The three lowest ³Pᵉ levels of O⁶⁺, with the nucleus screened at κ = 0.15

Two electrons move in continuous space around a fixed nucleus of charge 8. In atomic units,
H = p₁²/2 + p₂²/2 − 8exp(−0.15r₁)/r₁ − 8exp(−0.15r₂)/r₂ + 1/r₁₂.
The ³Pᵉ sector has L = 1, even parity and antisymmetry in the positions of 1 and 2. It has no s orbitals, so its continuum starts at E∞, the screened 2p energy of O⁷⁺. Enclose its lowest levels E₁ ≤ E₂ ≤ E₃, relative to the binding energies Bₖ = E∞ − Eₖ, taking the bound on E₄ from a homotopy.

Bounds and the final ranges are rounded outwards (lower ends down, upper ends up), but Ritz values along the path to the nearest. Gaps, shortfalls and margins come from the printed numbers, unless stated otherwise.

The start. Dropping 1/r₁₂ leaves H(0), two electrons in −8exp(−0.15r)/r. Counting nodes in interval arithmetic gives −6.8543097190 ≤ E∞ ≤ −6.8543097189. Every other orbital with l ≥ 1 lies above −2.5, and twice that exceeds E∞, so below E∞ one electron stays in 2p. Screening raises a level by between 0 and 1.2:
orbital | Coulomb | screened ≥ | Coulomb + 1.2
2p | −8.00000 | −6.85431 | −6.80000
3p | −3.55556 | −2.48539 | −2.35556
4p | −2.00000 | −1.02584 | −0.80000
5p | −1.28000 | −0.41610 | −0.08000
6p | −0.88889 | −0.14394 | 0.31111
7p | −0.65306 | −0.03082 | 0.54694
Adding E∞, the lowest ³Pᵉ levels of H(0) are at least −13.7087 (2p²), −9.3397 (2p3p), −7.8802 (2p4p), −7.2705 (2p5p), −6.9983 (2p6p) and −6.8852 (2p7p).

The homotopy. H(t) = H(0) + t/r₁₂ increases with t, so a lower bound on a level holds for all later t. Each step picks a t at which level j is still under the known bound ρ on level j + 1, and bounds level j by Temple's inequality, Eⱼ ≥ ⟨H⟩ − σ²/(ρ − ⟨H⟩), for a function of 93 terms with variance σ². It starts from H(0)'s level 6, and rounds each bound down:
t | known | ⟨H(t)⟩ | σ² | new
0.74 | E₆ ≥ −6.8852 | −6.88737 | 5.51e-6 | E₅ ≥ −6.89
1 | E₅ ≥ −6.89 | −7.02789 | 1.92e-5 | E₄ ≥ −7.0281
So the index falls from 6 to 4, and that level's Ritz value at t = 1 is −7.0279.

The lowest Ritz values along the path, in the homotopy's space of 93 terms, with – for those above E∞:
t | E₁ | E₂ | E₃ | E₄ | E₅
0 | −13.7086 | −9.3397 | −7.8801 | −7.2704 | −6.9982
0.25 | −13.3842 | −9.1521 | −7.7749 | −7.2061 | −6.9585
0.5 | −13.0647 | −8.9693 | −7.6726 | −7.1442 | −6.9210
0.75 | −12.7501 | −8.7914 | −7.5734 | −7.0848 | −6.8860
1 | −12.4404 | −8.6183 | −7.4772 | −7.0279 | –

Temple and Lehmann. Take the bound on E₄ as ρ = −7.0281. No level lies between E₃ and ρ, so (H − E₃)(H + 7.0281) ≥ 0. Any ψ with ⟨H⟩ < −7.0281 and variance σ² then gives E₃ ≥ ⟨H⟩ − σ²/(−7.0281 − ⟨H⟩). Temple's bound uses the third Rayleigh–Ritz function, and Lehmann's the function that maximizes the right-hand side, among
ψ = AP(Ω) exp(−4r₁ − 1.8r₂) + AP(Ω − 2) exp(−6r₁ − 6r₂) − (1 ↔ 2),
where wⱼ = xⱼ + iyⱼ, A = w₁z₂ − z₁w₂, and each P(n) is any polynomial of degree n in r₁, r₂, r₁₂ (absent for n < 0). The table gives the Ritz upper bound, that function's variance, the two lower bounds, and the gap from Lehmann to Ritz.
Ω | terms | Ritz | σ² | Temple | Lehmann | gap/B₃ | seconds
1 | 4 | −3.75 | 20.0 | – | – | – | 0.04
2 | 11 | −7.467 | 0.0441 | −7.57 | −7.530 | 0.10 | 0.09
3 | 23 | −7.4761 | 0.0121 | −7.504 | −7.4855 | 0.015 | 0.2
4 | 42 | −7.47717 | 0.00120 | −7.4799 | −7.4783 | 0.0018 | 0.3
5 | 69 | −7.47722 | 8.10e-5 | −7.47741 | −7.47733 | 1.8e-4 | 1
6 | 106 | −7.47722169 | 9.574e-6 | −7.477244 | −7.477233 | 1.8e-5 | 2
7 | 154 | −7.477221824 | 8.88e-7 | −7.4772239 | −7.4772230 | 1.9e-6 | 3
Up to Ω = 1 the Ritz value exceeds −7.0281, so no lower bound is given. At Ω = 3, by the unrounded values, Lehmann gives up about 0.0010 in ⟨H⟩ to cut σ² from 0.0121 to 0.00462. Interval arithmetic certifies −7.4772230 ≤ E₃ ≤ −7.477221824, and the upper bound gives the scale B₃ ≈ 0.6229.

A certificate of 10 terms:
ψ = (1 − 1.915r₂ + 0.9097r₂² − 0.01216r₁² − 0.03371r₂r₁₂ − 0.1642r₂³ + 0.01434r₂²r₁₂ + 0.03025r₂⁴) A exp(−4r₁ − 1.8r₂) + (−0.9014r₁r₂ + 1.709r₂r₁₂) A exp(−6r₁ − 6r₂) − (1 ↔ 2)
has ⟨H⟩ ≈ −7.4749 and σ² ≈ 0.00599. Subtracting 0.00599/0.4468 gives E₃ ≥ −7.489, which is 0.019 B₃ short of the upper bound. Refitting without each term in turn, with unrounded coefficients, multiplies the shortfall by 17, 16, 8.6, 1.2, 1.6, 1.9, 1.5, 1.9, 1.4, 3.8.

What mattered for E₃. With the space at Ω = 6 restricted in one way at a time, the unrounded bounds lie this far from the unrounded Ritz value at Ω = 7, in units of B₃:
restriction | terms | Ritz above | Lehmann below
full space | 106 | 2.2e-7 | 1.7e-5
without exp(−6r₁ − 6r₂) | 84 | 1.0e-5 | 8.3e-4
no r₁₂ in P | 37 | 0.0017 | 0.020
even powers of r₁₂ in P | 64 | 7.2e-5 | 0.0088
P linear in r₁₂ | 64 | 1.5e-5 | 0.0016
P quadratic in r₁₂ | 83 | 5.0e-7 | 7.5e-5

Level 2. The lower bound on E₃, rounded down, now serves as ρ = −7.48, with
ψ = AP(Ω) exp(−4r₁ − 3r₂) + AP(Ω − 2) exp(−6r₁ − 6r₂) − (1 ↔ 2).
Ω | terms | Ritz | σ² | Temple | Lehmann | gap/B₂ | seconds
1 | 4 | −8.3 | 1.37 | −10.0 | −9.8 | 0.85 | 0.05
2 | 11 | −8.605 | 0.161 | −8.75 | −8.636 | 0.018 | 0.1
3 | 23 | −8.6176 | 0.0119 | −8.629 | −8.6193 | 9.6e-4 | 0.3
4 | 42 | −8.618301 | 5.23e-4 | −8.61877 | −8.61842 | 6.7e-5 | 0.6
5 | 69 | −8.618318 | 3.20e-5 | −8.618347 | −8.618331 | 7.4e-6 | 1
6 | 106 | −8.6183187 | 2.42e-6 | −8.6183209 | −8.6183202 | 8.5e-7 | 3
At Ω = 2, by the unrounded values, Lehmann gives up about 0.013 in ⟨H⟩ to cut σ² from 0.161 to 0.0476. So −8.6183202 ≤ E₂ ≤ −8.6183187, and the upper bound gives the scale B₂ ≈ 1.764.

A certificate of 9 terms:
ψ = (r₂ − 0.14r₁ + 0.096r₁₂ − 1.4r₂² − 0.12r₂r₁₂ + 0.48r₂³ − 0.15r₂⁴) A exp(−4r₁ − 3r₂) + (0.47 + 1.7r₂) A exp(−6r₁ − 6r₂) − (1 ↔ 2)
has ⟨H⟩ ≈ −8.61726 and σ² ≈ 0.01255. Subtracting 0.01255/1.13726 gives E₂ ≥ −8.6283, which is 0.0057 B₂ short of the upper bound. Refitted without each term in turn, the shortfall grows by factors of 20, 4.7, 5.7, 15, 4.1, 3.2, 2.8, 20, 7.9.

Uncertified moments of three trial functions for E₂, where a cusp is the mean logarithmic slope of ψ/A at contact:
function | Ritz, Ω = 2 | Lehmann, Ω = 2 | Ritz, Ω = 6
⟨r₁⟩ = ⟨r₂⟩ | 1.158 | 1.116 | 1.197
⟨r₁₂⟩ | 1.813 | 1.737 | 1.887
⟨1/r₁₂⟩ | 0.7029 | 0.7458 | 0.6823
cusp in r₁ (Kato's value: −4) | −4.247 | −4.038 | −4.000
cusp in r₁₂ (Kato's value: 0.25) | 0.134 | 0.168 | 0.246

Level 1. The lower bound on E₂, rounded down, now serves as ρ = −8.62, with
ψ = AP(Ω) exp(−4r₁ − 4r₂) + AP(Ω − 2) exp(−8.8r₁ − 8.8r₂) − (1 ↔ 2).
Ω | terms | Ritz | σ² | Temple | Lehmann | gap/B₁ | seconds
0 | 1 | −12.395 | 0.439 | −12.52 | −12.52 | 0.022 | 0.03
1 | 3 | −12.4376 | 0.0583 | −12.453 | −12.4465 | 0.0016 | 0.07
2 | 8 | −12.440336 | 0.00350 | −12.44126 | −12.44110 | 1.4e-4 | 0.2
3 | 16 | −12.440390 | 6.95e-4 | −12.44058 | −12.44053 | 2.5e-5 | 0.4
5 | 47 | −12.44040132 | 2.33e-5 | −12.4404075 | −12.4404052 | 6.9e-7 | 0.9
So −12.4404052 ≤ E₁ ≤ −12.44040132, and the upper bound gives the scale B₁ ≈ 5.586.

A certificate of 8 terms:
ψ = (1 + 0.18r₁₂ + 0.28r₂² − 0.13r₁r₂ + 0.23r₂r₁₂ − 0.12r₁₂² − 0.12r₂²r₁₂ + 0.028r₁₂³) A exp(−4r₁ − 4r₂) − (1 ↔ 2)
has ⟨H⟩ ≈ −12.439922 and σ² ≈ 0.00322. Subtracting 0.00322/3.819922 gives E₁ ≥ −12.44077, which is 6.6e-5 B₁ short of the upper bound. Refitted without each term in turn, the shortfall grows by factors of 1200, 18, 15, 6.0, 3.9, 5.4, 2.4, 2.4.

Where the slack in E₁ is. By quadrature, each range of the larger distance holds these shares of the Ritz function's probability and variance:
max(r₁, r₂) | probability at Ω = 3 | σ² at Ω = 2 | σ² at Ω = 3
below 0.2 | < 0.1% | 2.3% | 1.1%
0.2 to 0.5 | 10.9% | 31.9% | 40.2%
0.5 to 1 | 64.9% | 38.5% | 42.6%
1 to 2 | 24.0% | 26.6% | 14.5%
above 2 | 0.2% | 0.7% | 1.6%

What the starting level buys:
start at t = 0 | steps in t | E₄ ≥ | margin over E₃'s upper bound, in B₃
E₄ ≥ −7.2705 | none | −7.2705 | 0.33
E₅ ≥ −6.9983 | 1 | −7.0286 | 0.72
E₆ ≥ −6.8852 | 0.74, 1 | −7.0281 | 0.72

What follows. One unit of energy is about 27.211 eV, and the approximate values come from the lower ends. The last 2 columns show how far each lower bound falls short of the best upper one, divided by that level's scale.
k | Bₖ | ≈ Bₖ in eV | H(0) | Lehmann
1 | 5.58609160 to 5.58609549 | 152 | 0.23 | 6.9e-7
2 | 1.7640089 to 1.7640105 | 48.0 | 0.41 | 8.5e-7
3 | 0.622912105 to 0.622913282 | 17.0 | 0.65 | 1.9e-6
The fourth ³Pᵉ level is bound by at most 0.18.